Rotating before bounding: a multi-spin Ising model in a transverse field on an open chain of five sites

Each site has a spin ½ with Pauli matrices X, Y, Z, and a string is a product of these. Enclose the lowest eigenvalue E₀ of
  (a) H = 3Z₃Z₄Z₅ + 3Z₁Z₂Z₃ + Z₂Z₃Z₄ − X₁ − 2X₂ − X₃ − 2X₄ − X₅
  (b) H = 2Z₃Z₄Z₅ + 2Z₁Z₂Z₃ + 4Z₂Z₃Z₄ − 5X₁ − X₂ − X₃ − X₄ − 5X₅

Bounds, including intermediate ones, are rounded outwards (lower ones down, upper ones up). Percentages come from the rounded numbers as printed.

(a) A sum Σ aP of mutually anticommuting strings squares to Σ a², so it is at least −√(Σ a²). Splitting the terms into such groups,
  −2X₂ + 3Z₁Z₂Z₃ ≥ −√(4 + 9) = −√13
  −X₃ + Z₂Z₃Z₄ ≥ −√(1 + 1) = −√2
  −2X₄ + 3Z₃Z₄Z₅ ≥ −√(4 + 9) = −√13
  −X₁ − X₅ ≥ −2 (term by term)
and E₀ ≥ −2 − √2 − 2√13 ≥ −10.6254.

A unitary U = exp(iθG/2) keeps the spectrum but changes this bound, so G and θ can be chosen to improve it. A string P that anticommutes with G becomes U†PU = cP + i·sPG, where c = cos θ and s = sin θ. G = Y₁Z₂Z₃ with c = 0.96, s = 0.28 sends
  3Z₁Z₂Z₃ → 2.88Z₁Z₂Z₃ + 0.84X₁, −X₁ → −0.96X₁ + 0.28Z₁Z₂Z₃, −2X₂ → −1.92X₂ − 0.56Y₁Y₂Z₃, −X₃ → −0.96X₃ − 0.28Y₁Z₂Y₃
and gives H′ = 3Z₃Z₄Z₅ + 3.16Z₁Z₂Z₃ − 0.12X₁ + Z₂Z₃Z₄ − 1.92X₂ − 0.56Y₁Y₂Z₃ − 0.96X₃ − 0.28Y₁Z₂Y₃ − 2X₄ − X₅.
G = Z₃Z₄Y₅ with c = 0.96, s = 0.28 sends
  3Z₃Z₄Z₅ → 2.88Z₃Z₄Z₅ + 0.84X₅, −0.96X₃ → −0.9216X₃ − 0.2688Y₃Z₄Y₅, −0.28Y₁Z₂Y₃ → −0.2688Y₁Z₂Y₃ + 0.0784Y₁Z₂X₃Z₄Y₅, −2X₄ → −1.92X₄ − 0.56Z₃Y₄Y₅, −X₅ → −0.96X₅ + 0.28Z₃Z₄Z₅
and gives H″ = 3.16Z₃Z₄Z₅ − 0.12X₅ + 3.16Z₁Z₂Z₃ − 0.12X₁ + Z₂Z₃Z₄ − 1.92X₂ − 0.56Y₁Y₂Z₃ − 0.9216X₃ − 0.2688Y₃Z₄Y₅ − 0.2688Y₁Z₂Y₃ + 0.0784Y₁Z₂X₃Z₄Y₅ − 1.92X₄ − 0.56Z₃Y₄Y₅.

Grouping again,
  −0.12X₁ ≥ −0.12
  −1.92X₂ + 3.16Z₁Z₂Z₃ ≥ −3.698
  −0.9216X₃ − 0.56Y₁Y₂Z₃ + Z₂Z₃Z₄ − 0.2688Y₃Z₄Y₅ ≥ −1.496
  −0.2688Y₁Z₂Y₃ − 0.56Z₃Y₄Y₅ ≥ −0.622
  −1.92X₄ + 3.16Z₃Z₄Z₅ ≥ −3.698
  −0.12X₅ + 0.0784Y₁Z₂X₃Z₄Y₅ ≥ −0.144
so E₀ ≥ −9.778.

For an upper bound, use the original H and start from the state with X₁ = X₂ = X₃ = X₄ = X₅ = 1. Apply U in turn for
  G = Z₁Z₂Y₃, c₁ = 4/5, s₁ = −3/5
  G = Z₃Z₄Y₅, c₂ = 4/5, s₂ = −3/5
Only products of the fixed strings have nonzero means in the starting state, so ⟨Z₃Z₄Z₅⟩ = s₂ = −3/5, ⟨Z₁Z₂Z₃⟩ = s₁ = −3/5, ⟨Z₂Z₃Z₄⟩ = 0, ⟨X₁⟩ = ⟨X₂⟩ = c₁ = 4/5, ⟨X₃⟩ = c₁c₂ = 16/25, ⟨X₄⟩ = ⟨X₅⟩ = c₂ = 4/5. This gives ⟨H⟩ = 3·(−3/5) + 3·(−3/5) − 4/5 − 2·(4/5) − 16/25 − 2·(4/5) − 4/5 = −9.04.

Hence −9.778 ≤ E₀ ≤ −9.04, a gap of 8.2% of the trial energy's depth below the spectrum's mean (at 0). Numerically (uncertified) E₀ ≈ −9.2622, so the lower bound has 70% of the slack.

(b) Grouping the terms,
  −5X₁ + 2Z₁Z₂Z₃ ≥ −√(25 + 4) = −√29
  −X₄ + 4Z₂Z₃Z₄ ≥ −√(1 + 16) = −√17
  −5X₅ + 2Z₃Z₄Z₅ ≥ −√(25 + 4) = −√29
  −X₂ − X₃ ≥ −2 (term by term)
and E₀ ≥ −2 − √17 − 2√29 ≥ −16.8935.

G = Y₂Z₃Z₄ with c = 0.96, s = 0.28 sends
  2Z₁Z₂Z₃ → 1.92Z₁Z₂Z₃ + 0.56Z₁X₂Z₄, 4Z₂Z₃Z₄ → 3.84Z₂Z₃Z₄ + 1.12X₂, −X₂ → −0.96X₂ + 0.28Z₂Z₃Z₄, −X₃ → −0.96X₃ − 0.28Y₂Y₃Z₄, −X₄ → −0.96X₄ − 0.28Y₂Z₃Y₄
and gives H′ = 2Z₃Z₄Z₅ + 1.92Z₁Z₂Z₃ + 0.56Z₁X₂Z₄ + 4.12Z₂Z₃Z₄ + 0.16X₂ − 5X₁ − 0.96X₃ − 0.28Y₂Y₃Z₄ − 0.96X₄ − 0.28Y₂Z₃Y₄ − 5X₅.
G = Y₃Z₄Z₅ with c = 0.96, s = 0.28 sends
  2Z₃Z₄Z₅ → 1.92Z₃Z₄Z₅ + 0.56X₃, 1.92Z₁Z₂Z₃ → 1.8432Z₁Z₂Z₃ + 0.5376Z₁Z₂X₃Z₄Z₅, 4.12Z₂Z₃Z₄ → 3.9552Z₂Z₃Z₄ + 1.1536Z₂X₃Z₅, −0.96X₃ → −0.9216X₃ + 0.2688Z₃Z₄Z₅, −0.96X₄ → −0.9216X₄ − 0.2688Y₃Y₄Z₅, −5X₅ → −4.8X₅ − 1.4Y₃Z₄Y₅
and gives H″ = 2.1888Z₃Z₄Z₅ − 0.3616X₃ + 1.8432Z₁Z₂Z₃ + 0.5376Z₁Z₂X₃Z₄Z₅ + 0.56Z₁X₂Z₄ + 3.9552Z₂Z₃Z₄ + 1.1536Z₂X₃Z₅ + 0.16X₂ − 5X₁ − 0.28Y₂Y₃Z₄ − 0.9216X₄ − 0.2688Y₃Y₄Z₅ − 0.28Y₂Z₃Y₄ − 4.8X₅ − 1.4Y₃Z₄Y₅.

Grouping again,
  −5X₁ + 1.8432Z₁Z₂Z₃ + 0.56Z₁X₂Z₄ + 0.5376Z₁Z₂X₃Z₄Z₅ ≥ −5.386
  0.16X₂ − 0.28Y₂Y₃Z₄ ≥ −0.323
  −0.3616X₃ − 0.28Y₂Z₃Y₄ − 0.2688Y₃Y₄Z₅ ≥ −0.531
  −0.9216X₄ + 3.9552Z₂Z₃Z₄ − 1.4Y₃Z₄Y₅ ≥ −4.296
  −4.8X₅ + 1.1536Z₂X₃Z₅ + 2.1888Z₃Z₄Z₅ ≥ −5.401
so E₀ ≥ −15.937.

For an upper bound, use the original H and start from the state with X₁ = X₂ = X₃ = X₄ = X₅ = 1. Apply U in turn for
  G = Z₂Z₃Y₄, c₁ = 3/5, s₁ = −4/5
  G = Z₃Z₄Y₅, c₂ = 24/25, s₂ = −7/25
  G = Y₁Z₂Z₃, c₃ = 24/25, s₃ = −7/25
Then ⟨Z₃Z₄Z₅⟩ = s₂ = −7/25, ⟨Z₁Z₂Z₃⟩ = s₃ = −7/25, ⟨Z₂Z₃Z₄⟩ = s₁ = −4/5, ⟨X₁⟩ = c₃ = 24/25, ⟨X₂⟩ = c₁c₃ = 72/125, ⟨X₃⟩ = c₁c₂c₃ = 1728/3125, ⟨X₄⟩ = c₁c₂ = 72/125, ⟨X₅⟩ = c₂ = 24/25. This gives ⟨H⟩ = 2·(−7/25) + 2·(−7/25) + 4·(−4/5) − 5·(24/25) − 72/125 − 1728/3125 − 72/125 − 5·(24/25) ≤ −15.6249.

Hence −15.937 ≤ E₀ ≤ −15.6249, a gap of 2.0% of the trial energy's depth below the spectrum's mean (at 0). Numerically E₀ ≈ −15.6612, so the lower bound has 88% of the slack.